Two-photon Rabi model: seventh level of a sector

A doublet (σz = ±1, σ₊ = σ₋† = |↑⟩⟨↓|) couples to an untruncated oscillator a. In units of a's quantum,
H = a†a + 0.1σz + 0.3(a² + a†²)(σ₊ + σ₋).
Enclose the seventh-lowest eigenvalue E among the states that H connects to |0,↑⟩ (no quanta).

Bounds are rounded outwards (lower ones down, upper ones up). Gaps come from the printed numbers.

a²σ₋ annihilates |0,↑⟩, and a†²σ₋ and a†²σ₊ alternately generate |0,↑⟩, |2,↓⟩, |4,↑⟩, |6,↓⟩, |8,↑⟩, …. In this chain d(n) = ⟨n|H|n⟩ and β(n) = ⟨n−1|H|n⟩², counting sites from 0.
|4j,↑⟩: d(2j) = 4j + 0.1, β(2j) = 0.09(4j)(4j−1).
|4j+2,↓⟩: d(2j+1) = (4j+2) − 0.1 = 4j + 1.9, β(2j+1) = 0.09(4j+2)(4j+1).
Thus d = 0.1, 1.9, 4.1, 5.9, 8.1, 9.9, 12.1, 13.9, … and β = 0, 0.18, 1.08, 2.7, 5.04, 8.1, 11.88, 16.38, ….

For any weight q > 0, a link can lower the energy by at most qψ(n)² + (β/q)ψ(n−1)², by a completed square. So H ≥ diag R, with R(n) = d(n) − q(n) − β(n+1)/q(n+1) and q(0) = 0. For the tail, q(2j) = 0.3(4j) and q(2j+1) = 0.3(4j+2) give
R(2j) = 4j + 0.1 − 0.3(4j) − 0.3(4j+1) = 1.6j − 0.2,
R(2j+1) = 4j + 1.9 − 0.3(4j+2) − 0.3(4j+3) = 1.6j + 0.4.
Beyond site 19, R(n) ≥ R(20) = 15.8 ≥ x = 9.513, so there the pivots of H − x, eliminated inwards by p(n) = d(n) − x − β(n+1)/p(n+1), are at least q(n). From q(20) = 12, rounding down:
p(19): 28.387 − 140.4/12 → 16.687
p(18): 26.587 − 126.54/16.687 → 19.003
p(17): 24.387 − 113.4/19.003 → 18.419
p(16): 22.587 − 100.98/18.419 → 17.104
p(15): 20.387 − 89.28/17.104 → 15.167
p(14): 18.587 − 78.3/15.167 → 13.424
p(13): 16.387 − 68.04/13.424 → 11.318
p(12): 14.587 − 58.5/11.318 → 9.418
p(11): 12.387 − 49.68/9.418 → 7.111
p(10): 10.587 − 41.58/7.111 → 4.739
p(9): 8.387 − 34.2/4.739 → 1.17
p(8): 6.587 − 27.54/1.17 → −16.952
p(7): 4.387 + 21.6/16.952 → 5.661
p(6): 2.587 − 16.38/5.661 → −0.307
p(5): 0.387 + 11.88/0.307 → 39.084
p(4): −1.413 − 8.1/39.084 → −1.621
p(3): −3.613 + 5.04/1.621 → −0.504
p(2): −5.413 + 2.7/0.504 → −0.056
p(1): −7.613 + 1.08/0.056 → 11.672
p(0): −9.413 − 0.18/11.672 → −9.429
With six negative pivots, Sylvester's law of inertia allows at most six levels below x, so E ≥ 9.513.

Cutting the chain after site 19 can only raise each level (Ritz). At x = 9.516, rounding up:
p(19): 28.384 → 28.384
p(18): 26.584 − 126.54/28.384 → 22.126
p(17): 24.384 − 113.4/22.126 → 19.259
p(16): 22.584 − 100.98/19.259 → 17.341
p(15): 20.384 − 89.28/17.341 → 15.236
p(14): 18.584 − 78.3/15.236 → 13.445
p(13): 16.384 − 68.04/13.445 → 11.324
p(12): 14.584 − 58.5/11.324 → 9.418
p(11): 12.384 − 49.68/9.418 → 7.109
p(10): 10.584 − 41.58/7.109 → 4.736
p(9): 8.384 − 34.2/4.736 → 1.163
p(8): 6.584 − 27.54/1.163 → −17.096
p(7): 4.384 + 21.6/17.096 → 5.648
p(6): 2.584 − 16.38/5.648 → −0.316
p(5): 0.384 + 11.88/0.316 → 37.979
p(4): −1.416 − 8.1/37.979 → −1.629
p(3): −3.616 + 5.04/1.629 → −0.522
p(2): −5.416 + 2.7/0.522 → −0.243
p(1): −7.616 + 1.08/0.243 → −3.171
p(0): −9.416 + 0.18/3.171 → −9.359
Seven are negative, so E < 9.516.

Likewise, with more digits and enough sites to converge, for levels 1 to 8:
level | uncoupled | lower | upper
1 | 0.1 | −0.0118 | −0.0117
2 | 1.9 | 1.4573 | 1.4574
3 | 4.1 | 3.0796 | 3.0797
4 | 5.9 | 4.7346 | 4.7347
5 | 8.1 | 6.2985 | 6.2986
6 | 9.9 | 7.8732 | 7.8733
7 | 12.1 | 9.5145 | 9.5146
8 | 13.9 | 11.1154 | 11.1155
Levels 1 and 2 stay at least 1.46 apart.

Levels 6 to 8 have the mean spacing D ≈ 1.62. Each row is a separate certificate, whose pivots keep more digits than the worked ones.
last site kept | lower (pivots) | upper (chain cut there) | gap/D | time
6 | 5.20 (tail) | 15.11 | 6.1 | 5 ms
9 | 7.80 (tail) | 10.78 | 1.8 | 4 ms
12 | 9.26 | 9.72 | 0.28 | 5 ms
16 | 9.505 | 9.519 | 0.0086 | 5 ms
20 | 9.514534 | 9.514606 | 4.4e-5 | 5 ms
25 | 9.514583238 | 9.514583272 | 2.1e-8 | 5 ms
(tail): set by the least R further out.

The uncertified eigenvector's largest weights are 19% on |8,↑⟩, 15% on |20,↑⟩ and 13% on |12,↑⟩, with ⟨a†a⟩ ≈ 15.3 and ⟨σz⟩ ≈ 0.142.